Band minimum with Raman-type spin–orbit coupling, in a hexagonal lattice with plane group p6mm

A spin-½ particle in the infinite plane has H = p² + 0.5 p₁σy + 0.05 σz + V, where p₁ and p₂ are the components of −i∇ along ∇x and across it (on the side of ∇y), and

V = −0.2 C₁ − 0.1 C₂ + 0.1 C₃
C₁ = cos x + cos y + cos(x − y)
C₂ = cos(2x − y) + cos(x − 2y) + cos(x + y)
C₃ = cos 2x + cos 2y + cos(2x − 2y)

The coordinates are the phases bᵢ·r of the cell's reciprocal basis, so ∇² = ∂x² + ∂x∂y + ∂y², with energies in units of ħ²b₁²/2m. Reciprocal vectors G = (h, j) have integer entries, and |G|² = h² + hj + j². Bound its least energy E₁ over all Bloch vectors.

Bounds are rounded outwards (lower ones down, upper ones up), and squared distances are rounded up. Percentages come from the printed numbers.

Term by term V ≥ −(0.2×3 + 0.1×3 + 0.1×3) = −1.2, and subdividing the cell proves V ≥ v = −0.601. First bound E₀, the least energy of p² + V, whose eigenfunction is positive and so fully symmetric.

function | t = p² | mean square
f₁ = 1 | 0 | 1
f₂ = cos x + cos y + cos(x − y) | 1 | 3/2
f₃ = cos(2x − y) + cos(x − 2y) + cos(x + y) | 3 | 3/2
f₄ = cos 2x + cos 2y + cos(2x − 2y) | 4 | 3/2
f₅ = cos(3x − 2y) + cos(3x − y) + cos(2x − 3y) + cos(2x + y) + cos(x − 3y) + cos(x + 2y) | 7 | 3
f₆ = cos 3x + cos 3y + cos(3x − 3y) | 9 | 3/2

C₁f₁ = f₂
C₂f₁ = f₃
C₃f₁ = f₄
Vf₁ = −0.2 f₂ − 0.1 f₃ + 0.1 f₄
C₁f₂ = (3/2) f₁ + f₂ + f₃ + (1/2) f₄
C₂f₂ = f₂ + f₄ + (1/2) f₅
C₃f₂ = (1/2) f₂ + f₃ + (1/2) f₅ + (1/2) f₆
Vf₂ = −0.3 f₁ − 0.25 f₂ − 0.1 f₃ − 0.2 f₄ + 0.05 f₆

Orthogonal to f₁ and f₂, p² + V ≥ t + v ≥ 3 − 0.601 = 2.399. So E = −0.083 is a lower bound if the Schur complement of p² + V − E on f₁ and f₂ is nonnegative. Each other function lowers that by at most the product of its couplings over t + v − E, which leaves [[a, b], [b, c]], with
a = 0.083 − 0.015/2.482 − 0.015/3.482 ≥ 0.0726
c = 1.2495 − 0.015/2.482 − 0.06/3.482 − 0.00375/8.482 ≥ 1.2257
|b| = |−0.3 − 0.015/2.482 + 0.03/3.482| ≤ 0.2975
As a > 0 and ac ≥ b², E₀ ≥ −0.083. From above, f₁ + u f₂ has energy (−0.6 u + 1.125 u²)/(1 + 1.5 u²), and u = 0.24 gives E₀ ≤ −0.072. More functions give −0.08069 ≤ E₀ ≤ −0.08068.

Without V the least energy is min [p² − √(0.25 p² + 0.0025)] = −0.0725, so E₁ ≥ −0.6735. Multiplying the minimizing spinor plane wave by that eigenfunction gives E₁ ≤ E₀ − 0.0725 ≤ −0.1531. Completing squares, H = (p₁ + 0.25σy)² + p₂² − 0.0625 + 0.05σz + V. A gauge field, even a matrix one, can't bring the kinetic energy below that of the spinor's modulus, so this diamagnetic inequality gives E₁ ≥ E₀ − 0.0625 − 0.05 ≥ −0.1932. Or give a share s of p² to the spin terms and the rest to V, and add the two parts' least energies. These rows include the best of s = 0.1, 0.2, …, 0.9:

s | spin part ≥ | lattice part ≥ | E₁ ≥
0.3 | −0.2114 | −0.1188 | −0.3302
0.5 | −0.1300 | −0.1660 | −0.2960
0.7 | −0.0963 | −0.2491 | −0.3454

V's symmetries that keep the two axes, with the spin turned to match and time reversed for each reflection, leave 1/4 of the zone, a quadrilateral with corners Γ = (0, 0), M = (1/2, 0), K = (1/3, 1/3) and K′ = (−1/3, 2/3). Keep 74 spinor waves, and use H ≥ p² − 0.5 |p| − 0.651 on the rest, with |p| ≥ |G| − max |k|, in a Schur complement at energy 0.4, to get a lower matrix. Cut the domain into cells, and let μ be the lower matrix's least eigenvalue at k, which is at most the lowest band there. For any point c, μ − |k − c|² is concave in k, so its least value at the corners bounds the whole cell. With rounded entries, eight triangles give E₁ ≥ −0.1742:

corners | μ there | c | squared distance to c | least difference
(−1/6, 1/3), (−1/12, 5/12), K′ | −0.0874, −0.0690, −0.0724 | (−0.24, 0.47) | 0.0141, 0.0191, 0.0291 | −0.1015
(−1/6, 1/3), (1/6, 1/6), (−1/12, 5/12) | −0.0874, −0.1399, −0.0690 | (0.11, 0.2) | 0.0575, 0.0025, 0.0425 | −0.1449
Γ, (1/6, 1/6), (−1/6, 1/3) | −0.1428, −0.1399, −0.0874 | (0.08, 0.08) | 0.0192, 0.0226, 0.0626 | −0.1625
Γ, (1/4, 0), (1/6, 1/6) | −0.1428, −0.1563, −0.1399 | (0.14, 0.02) | 0.0228, 0.0103, 0.0262 | −0.1666
(1/6, 1/6), (0, 1/2), K′ | −0.1399, −0.0573, −0.0724 | (−0.02, 0.35) | 0.0343, 0.0259, 0.0993 | −0.1742
(1/6, 1/6), K, (0, 1/2) | −0.1399, −0.0724, −0.0573 | (0.18, 0.18) | 0.0006, 0.0706, 0.0772 | −0.1430
(1/6, 1/6), M, K | −0.1399, −0.1218, −0.0724 | (0.3, 0.1) | 0.0134, 0.0300, 0.0634 | −0.1533
(1/4, 0), M, (1/6, 1/6) | −0.1563, −0.1218, −0.1399 | (0.3, 0.02) | 0.0039, 0.0364, 0.0198 | −0.1602

Ritz's value at about (0.225, 0), found by the bisection below, gives E₁ ≤ −0.156682. The slack is the distance to the best upper bound, as a share of E₀ − E₁ ≈ 0.0760. Now bisect the worst cell repeatedly, each half keeping its parent's bound if that is better. Here the corner values and distances aren't rounded.

method | E₁ ≥ | slack | time
diamagnetic | −0.1932 | 48% | –
sharing, s = 0.5 | −0.2960 | 183% | –
two triangles | −0.2119 | 73% | 8 ms
eight triangles | −0.1732 | 22% | 45 ms
30 triangles | −0.156689 | 0.0092% | 0.2 s

So −0.156689 ≤ E₁ ≤ −0.156682. At Γ the band is at least −0.1428, so the minimum isn't there. The spin terms gain between 1.04 and 1.05 times what they do without V. At other couplings:

spin–orbit terms times | E₀ − E₁ | without V | a near-best k
0.5 | [0.0526, 0.0527] | 0.0500 | (0, 0)
1 | [0.0759, 0.0761] | 0.0725 | (0.22, 0)
1.5 | [0.1503, 0.1504] | 0.1451 | (0.39, 0)